30 strictly correlated electrons in a Gaussian dot with a dome-shaped core

In the continuous plane, 30 electrons have a density ρ that is the sum of a part ∝ (1 − r²/4)² for r < 2, holding 3, and a part ∝ exp(−r²/9), holding 27. Pairs at distance d repel with w = 1/d. V is the least mean repulsion of any plan, a joint distribution of the 30 positions with density ρ.

Bounds on V are rounded outwards (lower ones down, upper ones up), and percentages come from the printed numbers unless stated otherwise.

A first bound uses only ∫r²ρ = 3·1 + 27·9 = 246. As Σ_{i<j} d² = 30Σ|r_i|² − |Σr_i|², the mean d² of the 435 pairs is at most (2/29)·246 ≈ 17.0, and since w is falling and convex in d², V is at least 435 times w at that d²: V ≥ 105.

Upper bounds. The mean number N(r) within r is 1, 2, … at r = 0.442, 0.635, 0.789, 0.926, 1.05, 1.18, 1.29, 1.41, 1.53, 1.66, 1.78, 1.91, 2.04, 2.17, 2.30, 2.43, 2.56, 2.70, 2.84, 2.99, 3.14, 3.31, 3.49, 3.68, 3.90, 4.15, 4.45, 4.84, 5.45. Cut ρ into 3000 thin annuli of equal weight, deal them into 100 equally likely configurations, optimize each one's angles and rotate it at random. Placing electrons at N(r) = t, 1 + t, 2 + t, … for 0 < t < 1 gives V ≤ 160.108, the zigzag t, 2 − t, 2 + t, 4 − t, 4 + t, … gives 159.955, and annealing the deal gives 159.798 (24 s).

Lower bounds. Suppose w ≥ g = u(r) + u(r′) + Σ_{l≤L} K_l(r, r′) cos lθ at all radii and mutual angles θ, where each kernel K_l is positive semidefinite. Summed over all pairs and self-pairs, its term is a sum of squared multipole moments, which average at least those of ρ (zero for l > 0). So V ≥ 29∫ρu + ½∬ρρK₀ − ½Σ∫ρK_l(r, r). A semidefinite program finds g in 22 radial splines, and interval arithmetic checks it everywhere, lowering it slightly where needed. Gaps to the best plan are relative to its repulsion:
L | unknowns | V ≥ | gap | time | g at r = r′ = 2.3
0 | 253 | 106.570 | 33% | 4 s | 0.217
1 | 506 | 137.050 | 14% | 8 s | 0.307 + 0.139 cos θ
2 | 759 | 149.065 | 6.7% | 10 s | 0.361 + 0.219 cos θ + 0.076 cos 2θ
3 | 1012 | 154.576 | 3.3% | 13 s | 0.398 + 0.276 cos θ + 0.122 cos 2θ + 0.046 cos 3θ
4 | 1265 | 157.282 | 1.6% | 14 s | 0.424 + 0.317 cos θ + 0.157 cos 2θ + 0.075 cos 3θ + 0.027 cos 4θ
6 | 1771 | 159.237 | 0.35% | 18 s | 0.457 + 0.370 cos θ + 0.201 cos 2θ + 0.112 cos 3θ + 0.059 cos 4θ + 0.027 cos 5θ + 0.009 cos 6θ
8 | 2277 | 159.627 | 0.11% | 30 s | 0.473 + 0.398 cos θ + 0.225 cos 2θ + 0.132 cos 3θ + 0.076 cos 4θ + 0.041 cos 5θ + 0.020 cos 6θ + 0.008 cos 7θ + 0.002 cos 8θ
12 | 3289 | 159.666 | 0.083% | 69 s | 0.477 + 0.404 cos θ + 0.231 cos 2θ + 0.137 cos 3θ + 0.080 cos 4θ + 0.045 cos 5θ + 0.023 cos 6θ + 0.011 cos 7θ + 0.004 cos 8θ + 0.001 cos 9θ
Terms of g under 0.0005 in size are left out.

So 159.666 ≤ V ≤ 159.798. What follows is uncertified. In the best plan, multipole fluctuations account for 4% of the unrounded gap (l = 1), 4% (l = 2), 3% (l = 3), 3% (l = 4) and 3% (l = 5). The rest is any other l, w − g on the plan's pairs, and discretization.

The bound's derivative approximates the Kantorovich potential v = δV/δρ; a trap −v would balance the repulsion. The last three columns are averages over the best plan, for an electron at r and for the count within r:
r | N(r) | ρ | v − v(6.6) | r² × outward force | distance to nearest neighbour | count's variance
0.2 | 0.21 | 1.7 | 12.3 | 0.03 | 0.80 | 0.2
0.34 | 0.60 | 1.6 | 12.2 | 0.15 | 0.80 | 0.2
0.9 | 3.80 | 1.3 | 11.0 | 2.22 | 0.84 | 0.2
1.3 | 7.04 | 1.0 | 9.86 | 5.23 | 0.92 | 0.2
1.7 | 10.35 | 0.75 | 8.61 | 8.90 | 1.0 | 0.6
2.1 | 13.46 | 0.59 | 7.41 | 12.76 | 1.2 | 0.5
2.5 | 16.52 | 0.48 | 6.29 | 16.75 | 1.3 | 0.2
3 | 20.07 | 0.35 | 5.03 | 21.50 | 1.5 | 0.5
3.5 | 23.08 | 0.24 | 3.91 | 25.51 | 1.6 | 0.6
4.2 | 26.20 | 0.13 | 2.61 | 28.79 | 2.0 | 0.2
5.9 | 29.44 | 0.020 | 0.551 | 30.63 | 3.0 | 0.4
6.6 | 29.79 | 0.0076 | 0 | 30.55 | 3.6 | 0.2

How closely the rounded series for g follow w at r = r′ = 2.3 (rounded and not yet lowered, they can slightly exceed it):
θ | w | L = 1 | L = 2 | L = 4 | L = 12
15° | 1.665 | 0.441 | 0.638 | 0.933 | 1.210
30° | 0.840 | 0.427 | 0.589 | 0.764 | 0.829
45° | 0.568 | 0.405 | 0.516 | 0.568 | 0.566
60° | 0.435 | 0.377 | 0.433 | 0.416 | 0.435
75° | 0.357 | 0.343 | 0.352 | 0.331 | 0.356
90° | 0.307 | 0.307 | 0.285 | 0.294 | 0.307
105° | 0.274 | 0.271 | 0.239 | 0.273 | 0.274
120° | 0.251 | 0.238 | 0.214 | 0.249 | 0.251
150° | 0.225 | 0.187 | 0.209 | 0.214 | 0.226
180° | 0.217 | 0.168 | 0.218 | 0.216 | 0.217

Each program's dual is a relaxed pair distribution. In any plan 30 + 2⟨Σ_{i<j} cos lθ⟩ is a mean square, but these distributions need to keep it nonnegative only for l ≤ L:
l | L = 1 | L = 2 | L = 4 | L = 12 | plan
1 | 0.3 | 0.1 | 0.1 | 0.2 | 0.3
2 | −828 | 2.0 | 1.3 | 0.3 | 0.5
3 | 115 | −806 | 0.5 | 3.0 | 3
4 | 864 | 137 | 8 | 4 | 2.8
5 | −108 | 86 | −676 | 1.5 | 1.9
6 | −766 | 807 | 172 | 19 | 17